Bound states of a waveguide dead end with one lead

· A · · · ·
· B C D E F
G H · I · ↓
· J · K · ·

A to K are unit squares. The arrow continues its row or column to infinity. With hard walls, bound the eigenvalues λₙ of −∇² below the continuum.

Bounds are rounded outwards (lower ones down, upper ones up). Gaps and binding energies come from the printed numbers.

The lead is 1 wide, so the continuum's edge is π² = 9.869604. Cutting off the lead and separating these pieces, with Neumann conditions on all sides that aren't entirely wall, can only lower any level that lies below the edge:

piece | size | hard on | levels/π²
A | 1×1 | left, right, top | too high: 1 + (1/2)² = 5/4
B | 1×1 | left | (1/2)² + 0 = 1/4; too high: (1/2)² + 1 = 5/4
C, E | 1×1 | bottom, top | too high: 0 + 1 = 1
D | 1×1 | top | 0 + (1/2)² = 1/4; too high: 1 + (1/2)² = 5/4
F | 1×1 | right, top | (1/2)² + (1/2)² = 1/2; too high: (1/2)² + (3/2)² = 5/2
GH | 2×1 | left, right | (1/2)² + 0 = 1/4; too high: 1 + 0 = 1
IK | 1×2 | left, right, bottom | too high: 1 + (1/4)² = 17/16
J | 1×1 | left, right, bottom | too high: 1 + (1/2)² = 5/4

With four values below 1, at most four levels lie there. Hard walls around BCDEF give 26/25, too high to show binding.

Cut each lead off. A hard wall at the cut raises the levels. A Robin wall with the coefficient κ = √(t − ε), where t is that lead's threshold, can only lower any level that lies below the energy ε. With ε at the edge, finite elements (Lehmann–Goerisch from below, Ritz from above) bracket the count:

lead kept, in widths | Robin levels ≥ | hard levels ≤ | count | time
0 | 7.261, 7.837, 8.520, 9.519, 12.09 | 7.266, 8.012, 9.503, 11.58 | 3 to 4 | 0.4 s
1/2 | 7.263, 7.964, 9.043, 9.525, 12.06 | 7.265, 7.989, 9.485, 10.09 | 3 to 4 | 0.4 s
3/2 | 7.263, 7.976, 9.246, 9.535, 11.11 | 7.265, 7.980, 9.377, 9.587, 12.08 | 4 | 0.3 s

Putting ε at each level gives the lower bounds below, and trial tails that decay at the rate κ give the upper ones. Binding is the edge minus the upper bound.

n | κ | lower | upper | binding/edge | gap/binding
1 | 1.613 | 7.26392 | 7.26452 | 26.4% | 0.023%
2 | 1.375 | 7.97810 | 7.97835 | 19.2% | 0.013%
3 | 0.75 | 9.30668 | 9.30682 | 5.70% | 0.025%
4 | 0.566 | 9.54888 | 9.54907 | 3.25% | 0.059%

So exactly four levels lie below the edge. The maps give the trial probabilities in percent (uncertified), with the sign of ψ, or ± where both signs matter.

n = 1, with under 1% in the lead:
 ·  3  ·  ·  ·  ·
 · 38 10  5  1 <1
 5 34  ·  1  ·  ·
 ·  3  · <1  ·  ·

n = 2, with under 1% in the lead:
  ·  <1   ·   ·   ·   ·
  ·  −2  +6 +53 +12  +2
 −1  −7   · +15   ·   ·
  ·  −1   ·  +1   ·   ·

n = 3, with 27% in the lead:
  ·  −1   ·   ·   ·   ·
  ·  −4  −4  −2 +12 +38
 +2  +7   ·  −1   ·   ·
  ·  +2   ·  <1   ·   ·

n = 4, with 8% in the lead:
  ·  +7   ·   ·   ·   ·
  · +25  +7  −4  ±1  +7
 −8 −23   ·  −3   ·   ·
  ·  −7   ·  <1   ·   ·